Inner projections for two charged anyons with statistics parameter 2/3 in a trap

Two anyons in a plane gain the phase exp(iπα), α = 2/3, on exchange, and their wavefunction vanishes at contact. They have H = ½(p₁² + p₂² + r₁² + r₂²) + V in oscillator units, with V = 0.5/r at distance r. E is the lowest level with relative angular momentum α and an unexcited centre of mass.

Bounds are rounded outwards (lower ones down, upper ones up). Gaps come from the printed numbers.

Write the state as f(r) times the free r^(2/3) exp(−r²/4). On f, H = 8/3 + K + V, and means ⟨…⟩ have the weight r^(7/3) exp(−r²/2). Here Krᵏ = k rᵏ − k(k + 4/3) rᵏ⁻², so Kr = −(7/3)/r + r and Kr² = −20/3 + 2r². Its levels are 0, 2, 4, … ⟨Krᵏ⟩ = 0 and ⟨r⟩ = μ = √2 Γ(13/6)/Γ(5/3) ≈ 1.695560 give ⟨r⁻¹⟩ = (3/7)μ, ⟨r²⟩ = 10/3, ⟨r³⟩ = (13/3)μ, ⟨r⁴⟩ = 160/9 and ⟨r⁵⟩ = (247/9)μ.

Schwarz's inequality gives V ≥ |g⟩⟨g|/⟨g²/V⟩ for any g. Choosing g = (K − ε)f makes this weaker repulsion solvable: it lifts as many of K's levels above ε as the quadratic form G = ⟨fg⟩ + ⟨g²/V⟩ has negative directions. Try f = 1 + (3/14)r, with Kf = −(1/2)/r + (3/14)r and 1/V = r/0.5:
⟨f²⟩ = ⟨1 + (3/7)r + (9/196)r²⟩ = 1 + (3/7)μ + 15/98 = 113/98 + (3/7)μ
⟨f Kf⟩ = ⟨−(1/2)/r − 3/28 + (3/14)r + (9/196)r²⟩ = −(3/14)μ − 3/28 + (3/14)μ + 15/98 = 9/196
⟨rf²⟩ = ⟨r + (3/7)r² + (9/196)r³⟩ = μ + 10/7 + (39/196)μ = 10/7 + (235/196)μ
⟨rf Kf⟩ = ⟨−1/2 − (3/28)r + (3/14)r² + (9/196)r³⟩ = −1/2 − (3/28)μ + 5/7 + (39/196)μ = 3/14 + (9/98)μ
⟨r(Kf)²⟩ = ⟨(1/4)/r − (3/14)r + (9/196)r³⟩ = (3/28)μ − (3/14)μ + (39/196)μ = (9/98)μ.
So G ≈ 0.35735 − 3.3597ε + 6.9230ε², negative from 0.157 to 0.328. Hence E − 8/3 ≥ 0.327. This f has the exact cusp, so (K + V)f = 3/28 + (3/14)r, with mean 0.35243 and variance 0.00475. Temple's bound with the free level 2 is 0.349.

At ε = 0.349, one level must be lifted:
f = 1 + 0.18r − 0.012r²
g = −0.42/r − 0.269 + 0.11718r − 0.019812r²
⟨fg⟩ ≈ ⟨−0.42/r − 0.3446 + 0.0738r + 0.0045084r² − 0.0049723r³ + 0.00023774r⁴⟩ ≈ −0.54195
⟨g²/V⟩ ≈ ⟨0.3528/r + 0.45192 − 0.05214r − 0.092802r² + 0.04878r³ − 0.0092863r⁴ + 0.00078503r⁵⟩ ≈ 0.54039.
G ≈ −0.00156 < 0, so E − 8/3 ≥ 0.349. Bazley's projection on 1, 2, 4, 8 and 16 of K's eigenfunctions gives 0.294, 0.324, 0.338, 0.3451 and 0.3479.

Building f from the first n of 1, r, r², …, with Rayleigh–Ritz in the same, encloses E − 8/3. Gaps are relative to V's shift of this level, about 0.350.
n | lower | upper | gap | time
2 | 0.3477 | 0.3504 | 0.77% | 7 ms
3 | 0.34997 | 0.35014 | 0.049% | 9 ms
4 | 0.350117 | 0.350132 | 0.0043% | 10 ms
6 | 0.35013055 | 0.35013066 | 3.1×10⁻⁵% | 20 ms
8 | 0.35013065582 | 0.35013065681 | 2.8×10⁻⁷% | 40 ms
So 3.01679732248 ≤ E ≤ 3.01679732348.